Two equal rooms joined by three doors

The hard box 0 < x < 24, 0 < y < 11 has a thin hard wall at x = 12, open for 0 < y < 2, 3 < y < 6 and 7 < y < 9. Bound the lowest levels of the continuum −∇².

Bounds, including those on the lowest level's shift, are rounded outwards (lower ones down, upper ones up). Gaps and the shift come from the printed numbers.

Without the wall, the first levels are 697π²/69696 = 0.09870 and 265π²/17424 = 0.1501059. With the doors shut, the first is 265π²/17424 = 0.1501059. At energy E, the mode sin qy with q = mπ/11 has κ = √(q² − E), and with unit value at the wall and zero at both ends, its slope drops there by D = 2κ coth 12κ.

Weinstein's method lowers the levels by relaxing ψ = 0 on the wall to the single condition ∫gψ dy = 0. Take g = 5 on (2, 2.25), 4 on (2.25, 2.75), 10 on (2.75, 3), 12 on (6, 6.25), 5 on (6.25, 6.75), 9 on (6.75, 7), 7 on (9, 9.25) and 1 on (9.25, 11), so that G = ∫g sin qy dy = [5 cos(2q) − cos(9q/4) + 6 cos(11q/4) − 10 cos(3q) + 12 cos(6q) − 7 cos(25q/4) + 4 cos(27q/4) − 9 cos(7q) + 7 cos(9q) − 6 cos(37q/4) − cos(11q)]/q. At E = 0.139:

m | κ | D | G | G²/D ≤
1 | 0.239652i | −1.7608 | 12.5985 | −90.14
2 | 0.4327 | 0.8655 | −0.688 | 0.55
3 | 0.7714 | 1.543 | 2.214 | 3.18
4 | 1.080 | 2.160 | 4.754 | 10.47
5 | 1.3785 | 2.757 | 0.681 | 0.17
6 | 1.6725 | 3.345 | −12.412 | 46.06
7 | 1.964 | 3.928 | −2.112 | 1.14
8 | 2.254 | 4.508 | 4.014 | 3.58
9 | 2.543 | 5.086 | −3.785 | 2.82
10 | 2.8316 | 5.663 | 2.581 | 1.18

The later terms add at most 20.62, for a total of at most −0.37. A negative total means that the constraint removes the one level below E, so λ₁ ≥ 0.139. From above, let ψ solve −∇²ψ = Eψ in each room. Across the doors it is piecewise linear, with 0 at the ends and 1 at 1, 1 at 1.5, 4 at 3.5, 6 at 4.5, 5 at 5.5, 3 at 7.5, 3 at 8 and 3 at 8.5. Its transform is F = [sin(q) + 2 sin(3q/2) − 2 sin(2q) − 8 sin(3q) + 6 sin(7q/2) + 3 sin(9q/2) + 9 sin(11q/2) − 10 sin(6q) − 6 sin(7q) + 6 sin(15q/2) + 6 sin(17q/2) − 6 sin(9q)]/q². At E = 0.141:

m | κ | D | F | F²D ≤
1 | 0.24379i | −2.221 | 15.792 | −553.8
2 | 0.4304 | 0.8609 | 2.473 | 5.3
3 | 0.7701 | 1.540 | −4.075 | 25.6
4 | 1.079 | 2.158 | −5.822 | 73.2
5 | 1.3777 | 2.755 | −0.587 | 1.0
6 | 1.672 | 3.344 | 9.348 | 292.3
7 | 1.9636 | 3.927 | 0.828 | 2.7
8 | 2.2537 | 4.507 | −2.782 | 34.9
9 | 2.543 | 5.086 | 1.910 | 18.6
10 | 2.831 | 5.662 | −1.103 | 6.9

The later terms add at most 84.8, for a total of at most −8.5. This has the sign of ∫|∇ψ|² − Eψ², so λ₁ ≤ 0.141. With several functions of each kind the sums become matrices, whose negative eigenvalues count the levels. The first row below starts afresh, with a constant g on each piece of wall and a single hat function in each door, and later rows subdivide these, most finely near the wall's tips. Levels that the first row already fixes to within 0.05% are left out.

functions g, ψ | λ₁ | λ₃ | λ₅ | λ₁'s gap/shift | time
3, 3 | 0.1379 to 0.1430 | 0.308 to 0.327 | 0.3840 to 0.3899 | 49% | 90 ms
12, 13 | 0.1391 to 0.1403 | 0.3126 to 0.3166 | 0.3865 to 0.3876 | 11% | 0.2 s
23, 26 | 0.13949 to 0.13979 | 0.3139 to 0.3150 | 0.3868 to 0.3872 | 2.9% | 0.3 s
50, 55 | 0.139620 to 0.139646 | 0.3144 to 0.3145 | 0.3870 to 0.3871 | 0.25% | 0.6 s

The shift of λ₁ from the shut room is 0.01045 to 0.01049, and the table divides by the first. This shift is also the splitting from the lowest odd state, since that ignores the doors.